Quantum free energy of a double well coupled linearly to an oscillator at T = 1/2

With ħ and Boltzmann's constant 1, H = (p_x² + p_y²)/2 + V on the whole plane, and V = −4x² + (9/2)(−(1/2)x + y)² + x⁴. Bound F = −T ln Z, where Z = tr e^(−H/T).

Bounds are rounded outwards (lower ones down, upper ones up), and the gaps between them come from the printed numbers, unless stated otherwise.

Expanded, V = x⁴ − (23/8)x² − (9/2)xy + (9/2)y².

Take a Gaussian state centred at (63/50, 63/100) with covariances [7/50, 3/100; 3/100, 9/50] in position and [32/17, −5/17; −5/17, 25/17] in momentum. By Wick, ⟨x⁴⟩ ≈ 3.91286, ⟨x²⟩ ≈ 1.7276, ⟨xy⟩ ≈ 0.8238 and ⟨y²⟩ ≈ 0.5769, so ⟨H⟩ ≈ 1.67647 + 3.91286 − 4.96685 − 3.70710 + 2.59605 ≈ −0.48857. The covariances' product has eigenvalues (n + ½)² = (434 − √31)/1700, (434 + √31)/1700, and those Bose occupations give the entropy S = Σ[(n + 1)ln(n + 1) − n ln n] ≈ 0.06357. Any state has ⟨H⟩ − TS ≥ F (Gibbs–Bogoliubov), so F ≤ −0.5203.

Oscillator states |n,m⟩ of frequencies 31/8 and 3 about (−5/4, −5/8) have ⟨H⟩ ≈ 0.09990n² + 3.715n + 3m − 0.4512, whose lowest values are −0.451, 2.549, 3.364, 5.549, 6.364, 7.378. By Peierls's inequality their Boltzmann factors sum to at most Z, so all those with n, m ≤ 17 together give F ≤ −0.4526.

From below, V = (151/120)x² − (9/2)xy + (9/2)y² − 961/225 + P with P = (x² − 31/15)² ≥ 0. Dropping P lowers every level, and leaves a harmonic well with floor −961/225, Hessian [151/60, −9/2; −9/2, 9] and ω² = 0.212307, 11.304359. The floor plus Σ T ln(2 sinh(ω/2T)), about −4.271111 − 0.023288 + 1.680497, gives F ≥ −2.6140.

Golden–Thompson, tr e^(A+B) ≤ tr e^A e^B, puts F above its classical value: Z ≤ (T/2π) ∫e^(−V/T). The first factor is 0.07958, and interval arithmetic puts the integral at most 1605.4, so F ≥ −2.4251.

Jensen's inequality for paths about their centroid (Feynman–Hibbs) smears V with variance 1/(12T) = 1/6 into x⁴ − (15/8)x² − (9/2)xy + (9/2)y² + 17/48. The same formula then bounds Z from below, with an integral of at least 28.405, so F ≤ −0.4077.

Another split, picked for its gap in a larger basis, is V = (25/8)x² − (9/2)xy + (9/2)y² − 9 + P with P = (x² − 3)². Now keep P, and let Π project on the harmonic well's states of few quanta. The levels of ΠHΠ bound F from above. Replacing P by the smaller PΠ(ΠPΠ)⁻¹ΠP (Bazley–Fox) bounds it from below, and changes only finitely many harmonic levels, so the rest sum exactly. Gaps are relative to the estimated mean energy above V's minimum, Δ ≈ 3.46.
quanta | states | F ≥ | F ≤ | gap/Δ | time
1 | 3 | −3.170 | 0.854 | 116% | <0.01 s
2 | 6 | −1.909 | −0.130 | 51% | <0.01 s
4 | 15 | −0.967 | −0.818 | 4.3% | 0.01 s
6 | 28 | −0.938 | −0.864 | 2.1% | 0.01 s
8 | 45 | −0.9180 | −0.9090 | 0.26% | 0.03 s
12 | 91 | −0.91554 | −0.91463 | 0.026% | 0.05 s
16 | 153 | −0.915295 | −0.915233 | 0.0018% | 0.09 s
22 | 276 | −0.9152833 | −0.9152821 | 3.5×10⁻⁵% | 0.2 s
With 91 states the first levels lie in [−0.5936, −0.5928], [−0.532, −0.530], [1.535, 1.538], [2.076, 2.080], [2.975, 2.978], [3.444, 3.448]. With the first split, 45 states would leave an unrounded gap of 20% of Δ. That split's harmonic bound beats the first row's lower bound.

These are the bounds on F over a range of temperatures, with each simple method's parameters chosen anew.
T | harmonic: F ≥ | classical: F ≥ | 276 states | Gaussian: F ≤ | Peierls: F ≤ | Hibbs: F ≤
1 | −3.319 | −2.276 | [−1.379, −1.378] | −0.612 | −0.524 | −1.270
1/2 | −2.614 | −2.426 | [−0.916, −0.915] | −0.520 | −0.452 | −0.407
1/4 | −2.372 | −2.863 | [−0.738, −0.737] | −0.518 | −0.453 | 0.913
1/8 | −2.295 | −3.258 | [−0.653, −0.652] | −0.518 | −0.453 | 3.050